Bound states of a network with nine attractive vertices and three leads

The wires are BC, FI, GH, HK, IL, JL of length 1; AB, BE, CD, CF, EG, IJ of length 2. Half-infinite leads start at D (two of them) and F. A continuous ψ has the energy ∫ψ′² + Σαψ(vertex)², with α = −2 at B, D, E, I and J; α = −1 at C, G, H and L; α = 0 at A, F and K. Count the levels λ = −κ² below the continuum, and bound them.

Bounds on λ and κ are rounded outwards (lower ones down, upper ones up), and for the supersolution κ coth κℓ is rounded down and κ/sinh κℓ up. Percentages and factors come from the printed bounds, and are rounded up.

For given vertex values, named after the vertices, the least energy is approached with ψ linear on the wires and nearly constant on the leads:

A²/2 + C² − 3D²/2 − E² + 3F²/2 + G²/2 + H² + I²/2 − J²/2 + K² + L² − AB − 2BC − BE − CD − CF − EG − 2FI − 2GH − 2HK − IJ − 2IL − 2JL
= (1/2)(A − B)² − (3/2)(D + C/3)² + (K − H)² − (1/2)(B + 2C + E)² + (19/6)(C + 6E/19 − 3F/19)² − (31/38)(E − 6F/31 + 19G/31)² + (45/31)(F − G/15 − 31I/45)² + (4/5)(G − 5H/4 − I/12)² − (5/4)(H + I/15)² − (17/90)(I + 45J/17 + 90L/17)² + (14/17)(J + 2L)² + 3L².

With five negative squares, there are exactly five negative levels.

Cutting every wire at its midpoint lowers all levels, and forcing ψ = 0 at a vertex's neighbours raises the lowest. Either way, each attractive vertex is left at the centre of a star, whose κ solves one equation.

vertex | cut star | pinned star
B | κ[tanh(κ/2) + 2 tanh(κ)] = 2, κ ≤ 1.005 | unbound: Σ1/ℓ = 2 ≥ 2
C | κ[tanh(κ/2) + 2 tanh(κ)] = 1, κ ≤ 0.67 | unbound: Σ1/ℓ = 2 ≥ 1
D | κ[2 + tanh(κ)] = 2, κ ≤ 0.758 | κ[2 + coth(2κ)] = 2, κ ≥ 0.629
E | κ[2 tanh(κ)] = 2, κ ≤ 1.2 | κ[2 coth(2κ)] = 2, κ ≥ 0.957
G | κ[tanh(κ/2) + tanh(κ)] = 1, κ ≤ 0.888 | unbound: Σ1/ℓ = 3/2 ≥ 1
H, L | κ[2 tanh(κ/2)] = 1, κ ≤ 1.044 | unbound: Σ1/ℓ = 2 ≥ 1
I | κ[2 tanh(κ/2) + tanh(κ)] = 2, κ ≤ 1.107 | unbound: Σ1/ℓ = 5/2 ≥ 2
J | κ[tanh(κ/2) + tanh(κ)] = 2, κ ≤ 1.362 | κ[coth(κ) + coth(2κ)] = 2, κ ≥ 0.742

So −1.86 ≤ λ₁ ≤ −0.915.

For given vertex values, the least energy plus κ²∫ψ² is a quadratic form. Its matrix Q has the diagonal α + κ×(leads) + Σκ coth κℓ and the off-diagonals −κ/sinh κℓ. At κ = 1.17, (κ coth κℓ, κ/sinh κℓ) is (1.419, 0.804) for ℓ = 1; (1.191, 0.228) for ℓ = 2. Rounded down and applied to (1, 1, 1, 1, 2, 2, 1, 1, 9, 22, 1, 14), Q gives

A: 1.191×1 − 0.228×1 = 0.963
B: 1.801×1 − 0.228×(1 + 2) − 0.804×1 = 0.313
C: 2.801×1 − 0.804×1 − 0.228×(1 + 2) = 1.313
D: 1.531×1 − 0.228×1 = 1.303
E: 0.382×2 − 0.228×(1 + 1) = 0.308
F: 3.780×2 − 0.228×1 − 0.804×9 = 0.096
G: 1.610×1 − 0.228×2 − 0.804×1 = 0.35
H: 1.838×1 − 0.804×(1 + 1) = 0.23
I: 2.029×9 − 0.804×(2 + 14) − 0.228×22 = 0.381
J: 0.610×22 − 0.228×9 − 0.804×14 = 0.112
K: 1.419×1 − 0.804×1 = 0.615
L: 1.838×14 − 0.804×(9 + 22) = 0.808

Such a positive vector with no negative row (a supersolution) makes Q positive semidefinite, so λ₁ ≥ −1.3689. In general Q has one negative pivot for each level below −κ². Take the pivots from A to L.

At κ = 1.159 they are 1.18, 1.73, 2.40, 1.48, 0.328, 3.73, 1.43, 1.37, 1.83, 0.565, 0.937, 0.0082, and at 1.158 the negative one is L's −0.00012, so −1.3433 ≤ λ₁ ≤ −1.3409.
At κ = 1.042 they are 1.07, 1.42, 1.99, 1.12, 0.088, 3.41, 0.626, 0.551, 1.54, 0.368, 0.057, −1.42, and at 1.041 the negative ones are K's −0.056 and L's −1.4, so −1.0858 ≤ λ₂ ≤ −1.0836.
At κ = 0.776 they are 0.849, 0.751, 0.798, 0.252, −0.803, 2.68, 1.18, 0.693, 0.926, −0.086, 0.0080, 14.4, and at 0.775 the negative ones are E's −0.81, J's −0.088 and L's −4.3, so −0.6022 ≤ λ₃ ≤ −0.6006.
At κ = 0.685 they are 0.780, 0.533, 0.103, −1.19, −0.193, 3.23, 1.55, 0.750, 0.788, −0.244, 0.0044, 0.899, and at 0.684 the negative ones are D's −1.3, E's −0.21, J's −0.25 and K's −0.017, so −0.4693 ≤ λ₄ ≤ −0.4678.
At κ = 0.522 they are 0.670, 0.166, −4.08, −0.243, −0.035, 4.75, 3.20, 0.893, 0.455, −0.628, 0.024, 3.80, and at 0.521 the negative ones are C's −4.2, D's −0.25, E's −0.044, J's −0.63 and K's −0.0047, so −0.2725 ≤ λ₅ ≤ −0.2714.

Against those upper bounds, κ² of the deepest cut stars overstates the binding energies by at most 39%, 33%, a factor of 2.1, a factor of 2.4 and a factor of 4.1, and the supersolution, with κ set just above the numerical ground state's, overstates the first by at most 2.1%.

With R the inverse of the zero-energy form's matrix, changing one α by −1/Rᵥᵥ makes that form singular, and a level passes through zero.

vertex | α | Rᵥᵥ | the count becomes
A | 0 | 10/7 | 6 for α < −7/10 ≈ −0.700
B | −2 | −4/7 | 4 for α ≥ −1/4
C | −1 | 3/14 | 6 for α < −17/3
D | −2 | −9/14 | 4 for α ≥ −4/9 ≈ −0.444
E | −2 | −8/7 | 4 for α ≥ −9/8 ≈ −1.13
F | 0 | 31/14 | 6 for α < −14/31 ≈ −0.452
G | −1 | 0 | 5 for every α
H | −1 | −11/14 | 4 for α ≥ 3/11 ≈ 0.273
I | −2 | 45/14 | 6 for α < −104/45 ≈ −2.31
J | −2 | 107/42 | 6 for α < −256/107 ≈ −2.39
K | 0 | 3/14 | 6 for α < −14/3
L | −1 | 1/3 | 6 for α < −4